Relaxation rate of a birth–death process with saturable gain

A count n = 0, 1, 2, … rises by one at rate b(n) = 0.25n + 8(n + 1)/(n + 7) (division + saturable gain) and falls by one at rate d(n) = n (decay). Bound the generator's gap Δ, with no cut-off on n.

Bounds are rounded outwards (lower ones down, upper ones up), and the constant B in Hardy's inequality is rounded up. Percentages come from the printed bounds.

For any observable f, the differences f(n+1) − f(n) decay under a tridiagonal matrix whose row n is −d(n), a(n) = b(n) + d(n+1), −b(n+1). Constants drop out, so its lowest level is Δ. A positive trial vector with successive ratios v(n) gives Chen's Barta-type bound Δ ≥ inf κ(n), κ = a(n) − d(n)/v(n−1) − b(n+1)v(n).
With v = 1, κ = (3n² + 45n − 24)/[4(n + 7)(n + 8)], and runs −3/28, 1/12, 13/60, 69/220, 17/44, 23/52, …. Its least value is at n = 0, and gives no bound.

From π(n+1)/π(n) = b(n)/d(n+1), the equilibrium π runs 0.085, 0.097, 0.109, 0.115, 0.114, 0.106, 0.092, 0.077, 0.061, 0.046, 0.033, 0.023, 0.016, 0.010, 0.0064, 0.0040, 0.0024, …, with median 4. Hardy's inequality gives Δ ≥ 1/(4B), where B is the largest product of a tail's probability and the resistance Σ1/(πb) between it and the median. From the unrounded π, the largest on each side are 0.182 × 9.66 for n ≤ 1 and 0.281 × 5.56 for n ≥ 7. So Δ ≥ 1/(4 × 1.76) ≥ 0.142.

To force κ ≥ x, take p(n) = b(n+1)v(n) from the pivots p(n) = a(n) − x − b(n)d(n)/p(n−1):
n | b | d | a | p at x = 0.379, rounded down | at 0.38, up
0 | 8/7 | 0 | 15/7 | 1.7638 | 1.7629
1 | 2.25 | 1 | 4.25 | 2.5953 | 2.5937
2 | 19/6 | 2 | 37/6 | 3.3473 | 3.3449
3 | 3.95 | 3 | 7.95 | 4.0308 | 4.0273
4 | 51/11 | 4 | 106/11 | 4.6564 | 4.6515
5 | 5.25 | 5 | 11.25 | 5.2335 | 5.2267
6 | 151/26 | 6 | 333/26 | 5.7704 | 5.7608
7 | 177/28 | 7 | 401/28 | 6.2739 | 6.2603
8 | 6.8 | 8 | 15.8 | 6.7501 | 6.7304
9 | 7.25 | 9 | 17.25 | 7.2044 | 7.1752
10 | 261/34 | 10 | 635/34 | 7.6422 | 7.5979
11 | 97/12 | 11 | 241/12 | 8.0693 | 8.0006
12 | 161/19 | 12 | 408/19 | 8.4933 | 8.3842
13 | 8.85 | 13 | 22.85 | 8.925 | 8.7478
14 | 129/14 | 14 | 339/14 | 9.3815 | 9.0878
15 | 421/44 | 15 | 1125/44 | 9.8906 | 9.3953
16 | 228/23 | 16 | 619/23 | 10.497 | 9.6514
17 | 10.25 | 17 | 28.25 | – | 9.8157
18 | 10.58 | 18 | 29.58 | – | 9.7985
19 | 567/52 | 19 | 1607/52 | – | 9.3806
20 | 101/9 | 20 | 290/9 | – | 7.9158
21 | 323/28 | 21 | 939/28 | – | 2.5524
22 | 687/58 | 22 | 2021/58 | – | −67.629
As p(16) ≥ b(17), continue with v = 1. Then κ(17 + j) − 0.379 ≥ (371j² + 18179j + 174600)/[1000(j + 24)(j + 25)] ≥ 0, so Δ ≥ 0.379. The pivot −67.629 shows that a finite block has a level at or below 0.38, so Δ ≤ 0.38.

The same two tests, with x optimized:
pivots kept | tail v | Δ ≥ | Δ ≤ | width over the best upper bound | seconds
4 | 1 | 0.191 | 0.824 | 167% | 0.1
8 | 1 | 0.336 | 0.507 | 45% | 0.1
12 | 1 | 0.3729 | 0.413 | 11% | 0.1
17 | 1 | 0.37934 | 0.3836 | 1.1% | 0.1
21 | 1 | 0.379721 | 0.38018 | 0.12% | 0.1
25 | 1 | 0.379750 | 0.379786 | 0.0095% | 0.1
29 | 1 | 0.379752 | 0.379755 | <0.001% | 0.1

So 0.379752 ≤ Δ ≤ 0.379755, a width of under 0.001% of the upper bound. Hardy reaches 37% of that bound. The test function n has ⟨b⟩/Var n ≈ 4.78/11.7, about 1.08 times that bound (uncertified).